The anatomy of a DQG certificate for borepin (C₆H₇B), (10e, 11o)

The model geometry is planar C2v, with these bond lengths in Å: B–C1, B–C6 1.53; C1–C2, C5–C6 1.36; C2–C3, C4–C5 1.41; C3–C4 1.37; B–H1 1.18; C1–H2, C6–H7 1.09; C2–H3, C5–H6 1.09; C3–H4, C4–H5 1.09. Angles: C6–B–C1 123°, C2–C1–B 129°, H2–C1–B 117°, H3–C2–C1 118°, H4–C3–C2 114°. H is the Coulomb Hamiltonian of 10 electrons in the 11 natural orbitals of a ¹A₁ CASSCF/6-31G solution, with 19 inner orbitals (11 a₁, 8 b₂) kept full. This finite model is defined by its integrals in double precision, and its lower bounds say nothing about the continuum.

Orbitals (C2v labels; main atomic weights):
1 (a₁): σ(B–C); C1/C6 2p 43%, B 2s 21%, B 2p 19%
2 (b₂): σ(B–C); C1/C6 2p 42%, B 2p 40%
3 (b₁): π(C–C); C3/C4 2p 44%, C2/C5 2p 34%
4 (a₂): π(C–C); C2/C5 2p 56%, C1/C6 2p 35%
5 (b₁): π(B–C, C–C); C3/C4 2p 44%, C1/C6 2p 38%
6 (a₂): mixed π; C1/C6 2p 48%, C3/C4 2p 44%
7 (b₁): π*(C–C); C2/C5 2p 62%, C1/C6 2p 16%
8 (a₂): π*(C–C); C3/C4 2p 46%, C2/C5 2p 36%
9 (a₁): σ*(B–C); B 2s 42%, C1/C6 2p 22%, C1/C6 2s 18%
10 (b₁): π*(B–C); B 2p 69%, C1/C6 2p 26%
11 (b₂): σ*(B–C); B 2p 53%, C1/C6 2p 22%

The determinant Φ with occupations |22222000000⟩ lies at −255.8436 hartree. E is H's lowest singlet eigenvalue, in millihartree (mEh) from there, and −E will be called the correlation energy. Which spin and symmetry blocks of the D, Q and G conditions carry the lower bound, and which squares hold its slack?

Energy bounds are rounded outwards (lower ones down, upper ones up). The gaps and percentages that follow come from the printed numbers, except the channels' shares in Φ and Ψ, which are rounded to add up to 100%.

⟨H⟩ is linear in the one- and two-electron density matrices (the moments), so its minimum under conditions that every state obeys is a lower bound, here certified in interval arithmetic. The minimizing moments are called the optimum. With annihilators a, occupations n = a†a and their total N, ⟨B†B⟩ ≥ 0 for any linear combination B of monomials aa (D), a†a† (Q) or a†a (G). For aaa (T1) or a†aa (T2), the three-electron terms cancel in ⟨B†B + BB†⟩ ≥ 0. T2′ is ⟨B†B + CC†⟩ ≥ 0, where C is of type a†aa and B adds single annihilators to it. The moments are spin-invariant, and obey the sum rules ⟨X(N − 10)⟩ = ⟨XS_z⟩ = 0 for X = 1 or a†a. So the 10 electrons form 15 singlet and 30 triplet pairs, and the 12 holes 21 and 45. The singlet operators are P(p,q) = (a_p↑a_q↓ + a_q↑a_p↓)/√2, P(p,p) = a_p↑a_p↓ and C(p,q) = (a†_p↑a_q↑ + a†_p↓a_q↓)/√2, and the triplets are represented by R(p,q) = a_p↑a_q↑ and M(p,q) = a†_p↑a_q↓. Each condition thus splits into a singlet and a triplet channel, which are matrices with a row for each operator.

Full CI (15,416 ¹A₁ functions) gives a state Ψ with the leading weights |22222000000⟩ 0.850, |22211110000⟩ 0.029, |22220200000⟩ 0.026, |22121101000⟩ 0.016, |22202020000⟩ 0.012, |22112011000⟩ 0.010 and occupations 1.985, 1.979, 1.946, 1.904, 1.870, 0.135, 0.086, 0.046, 0.020, 0.015, 0.014. Ψ proves E ≤ −128.244 and is numerically exact, so a lower bound's gap to that is its own slack. DQG gives E ≥ −154.7 in 1.0 s, a gap of 26.456 mEh, or 21% of the correlation energy.

The multipliers found write H − L = Σ w B†B, with L the bound and w ≥ 0 in mEh, up to the sum rules and the spin average. So in Φ the squares add up to −L = 154.7 mEh. These are the largest, with the leading terms of each normalized B (all such details are uncertified).
block | terms of B that annihilate Φ | its other terms | w | ⟨B†B⟩ in Φ | product
G singlet B₂ | 0.50 C(2,9) − 0.38 C(1,11) − 0.29 C(1,2) + … | 0.09 C(6,5) + 0.06 C(9,2) − 0.06 C(10,4) − 0.03 C(11,1) + 0.03 C(6,3) + … | 1296 | 0.018 | 23.3
G singlet A₁ | 0.39 C(2,11) − 0.34 C(1,9) − 0.30 C(4,6) + … | 0.21 C(2,2) − 0.21 C(3,3) + 0.20 C(1,1) − 0.12 C(5,5) − 0.10 C(6,4) + … | 886 | 0.021 | 18.6
G singlet A₁ | 0.58 C(2,11) − 0.51 C(1,9) − 0.22 C(11,11) + … | −0.20 C(1,1) − 0.17 C(2,2) + 0.15 C(3,3) + 0.13 C(4,4) + 0.09 C(5,5) + … | 1095 | 0.016 | 17.5
G triplet B₂ | 0.73 M(3,8) + 0.40 M(4,7) − 0.31 M(5,8) + … | 0.15 M(6,5) − 0.12 M(7,4) − 0.09 M(8,3) + 0.05 M(8,5) − 0.05 M(6,3) + … | 282 | 0.049 | 13.8
That is 47% of the sum.

In Ψ they add up to the gap, and the bound would be exact if every B annihilated Ψ. These are the largest there.
block | terms of B that annihilate Φ | its other terms | w | ⟨B†B⟩ in Ψ | product
G singlet B₂ | 0.50 C(2,9) − 0.38 C(1,11) − 0.29 C(1,2) + … | 0.09 C(6,5) + 0.06 C(9,2) − 0.06 C(10,4) − 0.03 C(11,1) + 0.03 C(6,3) + … | 1296 | 0.0012 | 1.56
G singlet A₁ | 0.39 C(2,11) − 0.34 C(1,9) − 0.30 C(4,6) + … | 0.21 C(2,2) − 0.21 C(3,3) + 0.20 C(1,1) − 0.12 C(5,5) − 0.10 C(6,4) + … | 886 | 0.0015 | 1.33
G singlet A₁ | 0.58 C(2,11) − 0.51 C(1,9) − 0.22 C(11,11) + … | −0.20 C(1,1) − 0.17 C(2,2) + 0.15 C(3,3) + 0.13 C(4,4) + 0.09 C(5,5) + … | 1095 | 0.0011 | 1.20
G singlet B₁ | 0.53 C(9,10) − 0.43 C(1,5) − 0.33 C(1,3) + … | −0.04 C(7,1) + 0.04 C(6,2) + 0.03 C(10,1) − 0.02 C(8,2) − 0.01 C(11,4) + … | 246 | 0.0037 | 0.910
That is 19% of the sum.

Each channel's share of those two sums, over all its squares before rounding, and the bound without it:
channel | rows | in Φ | in Ψ | E ≥ without it | factor on the gap
D singlet | 66 | 14% | 12% | −164.6 | ×1.37
D triplet | 55 | < 1% | 11% | −162.2 | ×1.28
Q singlet | 66 | 11% | 9% | −161.0 | ×1.24
Q triplet | 55 | < 1% | < 1% | −154.7 | ×1.00
G singlet | 121 | 54% | 45% | −1555 | ×53.9
G triplet | 121 | 21% | 23% | −174.5 | ×1.75

Without the G singlet, the optimum violates G, for example on orbitals 1 [σ(B–C)], 6 [mixed π], 8 [π*(C–C)] and 9 [σ*(B–C)]. Take B₁ = a†₆↑a₁↑, B₂ = a†₈↑a₁↑ and B₃ = a†₈↑a₉↑.
rounded mean of | Ψ | optimum
B₁†B₁ = n₁↑(1−n₆↑) = n₁↑ − n₁↑n₆↑ | 0.925 | 0.185
B₂†B₂ = n₁↑(1−n₈↑) = n₁↑ − n₁↑n₈↑ | 0.969 | 0.128
B₃†B₃ = (1−n₈↑)n₉↑ = n₉↑ − n₈↑n₉↑ | 0.010 | 0.079
B₁†B₂ = −n₁↑a†₈↑a₆↑ | 0.000 | −0.196
B₁†B₃ = a†₁↑a₆↑a†₈↑a₉↑ = a†₁↑a†₈↑a₉↑a₆↑ | 0.000 | −0.133
B₂†B₃ = (1 − n₈↑)a†₁↑a₉↑ | 0.000 | −0.119
For B = B₁ + B₂ + B₃, the last column gives ⟨B†B⟩ = 0.185 + 0.128 + 0.079 − 2×0.196 − 2×0.133 − 2×0.119 = −0.504, against 1.904 in Ψ.

Without the G triplet, the optimum violates G, for example on orbitals 3, 4 [π(C–C)]. Take B₁ = a†₄↑a₃↓ and B₂ = a†₃↑a₄↓.
rounded mean of | Ψ | optimum
B₁†B₁ = n₃↓(1−n₄↑) = n₃↓ − n₃↓n₄↑ | 0.039 | 0.032
B₂†B₂ = (1−n₃↑)n₄↓ = n₄↓ − n₃↑n₄↓ | 0.018 | 0.000
B₁†B₂ = a†₃↓a₄↑a†₃↑a₄↓ = −a†₃↑a†₃↓a₄↓a₄↑ | −0.010 | −0.016
In the last column B₂ has a mean square of about zero, which by Cauchy–Schwarz leaves no room for such a cross term. For B = B₁ + 2B₂, ⟨B†B⟩ = 0.032 + 4×0.000 − 4×0.016 = −0.032, against 0.071 in Ψ.

Without the D singlet, the optimum violates D, for example on orbitals 5 [π(B–C, C–C)], 6 [mixed π] and 10 [π*(B–C)]. Take B₁ = a₅↓a₅↑, B₂ = a₆↓a₆↑ and B₃ = a₁₀↓a₁₀↑.
rounded mean of | Ψ | optimum
B₁†B₁ = n₅↑n₅↓ | 0.905 | 0.893
B₂†B₂ = n₆↑n₆↓ | 0.037 | 0.044
B₃†B₃ = n₁₀↑n₁₀↓ | 0.002 | 0.000
B₁†B₂ = a†₅↑a†₅↓a₆↓a₆↑ | −0.160 | −0.165
B₁†B₃ = a†₅↑a†₅↓a₁₀↓a₁₀↑ | −0.027 | −0.062
B₂†B₃ = a†₆↑a†₆↓a₁₀↓a₁₀↑ | 0.005 | −0.015
For B = B₁ + 3B₂ + 4B₃, the last column gives ⟨B†B⟩ = 0.893 + 9×0.044 + 16×0.000 − 6×0.165 − 8×0.062 − 24×0.015 = −0.557, against 0.214 in Ψ.

Without the D triplet, the optimum violates D, for example on orbitals 2 [σ(B–C)] and 11 [σ*(B–C)]. For B = a₁₁↑a₂↑, B†B = n₂↑n₁₁↑ has the mean 0.002 in Ψ, but −0.003 in that optimum.

Without the Q singlet, the optimum violates Q, for example on orbitals 2 [σ(B–C)], 5 [π(B–C, C–C)] and 6 [mixed π]. Take B₁ = a†₆↑a†₆↓, B₂ = a†₅↑a†₅↓ and B₃ = a†₂↑a†₂↓.
rounded mean of | Ψ | optimum
B₁†B₁ = (1−n₆↑)(1−n₆↓) = 1 − n₆↑ − n₆↓ + n₆↑n₆↓ | 0.902 | 0.894
B₂†B₂ = (1−n₅↑)(1−n₅↓) = 1 − n₅↑ − n₅↓ + n₅↑n₅↓ | 0.035 | 0.039
B₃†B₃ = (1−n₂↑)(1−n₂↓) = 1 − n₂↑ − n₂↓ + n₂↑n₂↓ | 0.004 | 0.004
B₁†B₂ = a₆↓a₆↑a†₅↑a†₅↓ = a†₅↑a†₅↓a₆↓a₆↑ | −0.160 | −0.166
B₁†B₃ = a₆↓a₆↑a†₂↑a†₂↓ = a†₂↑a†₂↓a₆↓a₆↑ | −0.013 | −0.036
B₂†B₃ = a₅↓a₅↑a†₂↑a†₂↓ = a†₂↑a†₂↓a₅↓a₅↑ | 0.003 | −0.010
For B = B₁ + 3B₂ + 4B₃, the last column gives ⟨B†B⟩ = 0.894 + 9×0.039 + 16×0.004 − 6×0.166 − 8×0.036 − 24×0.010 = −0.215, against 0.289 in Ψ.

Dropping a single symmetry block of G gives these lower bounds, and factors on the gap.
symmetry | rows | singlet | triplet
A₁ | 33 | −654 (×19.9) | −166.5 (×1.45)
A₂ | 28 | −157.2 (×1.09) | −154.8 (×1.00)
B₁ | 28 | −159.6 (×1.19) | −154.9 (×1.01)
B₂ | 32 | −630 (×19.0) | −166.0 (×1.43)

Adding three-index channels to DQG, one at a time:
added | rows | E ≥ | gap closed | seconds
T1 doublet | 440 | −140.47 | 54% | 2.4
T1 quartet | 165 | −151.2 | 13% | 1.2
T2′ doublet | 1342 | −129.738 | 94% | 17
T2′ quartet | 605 | −141.81 | 49% | 2.2
all four | 2552 | −129.729 | 94% | 21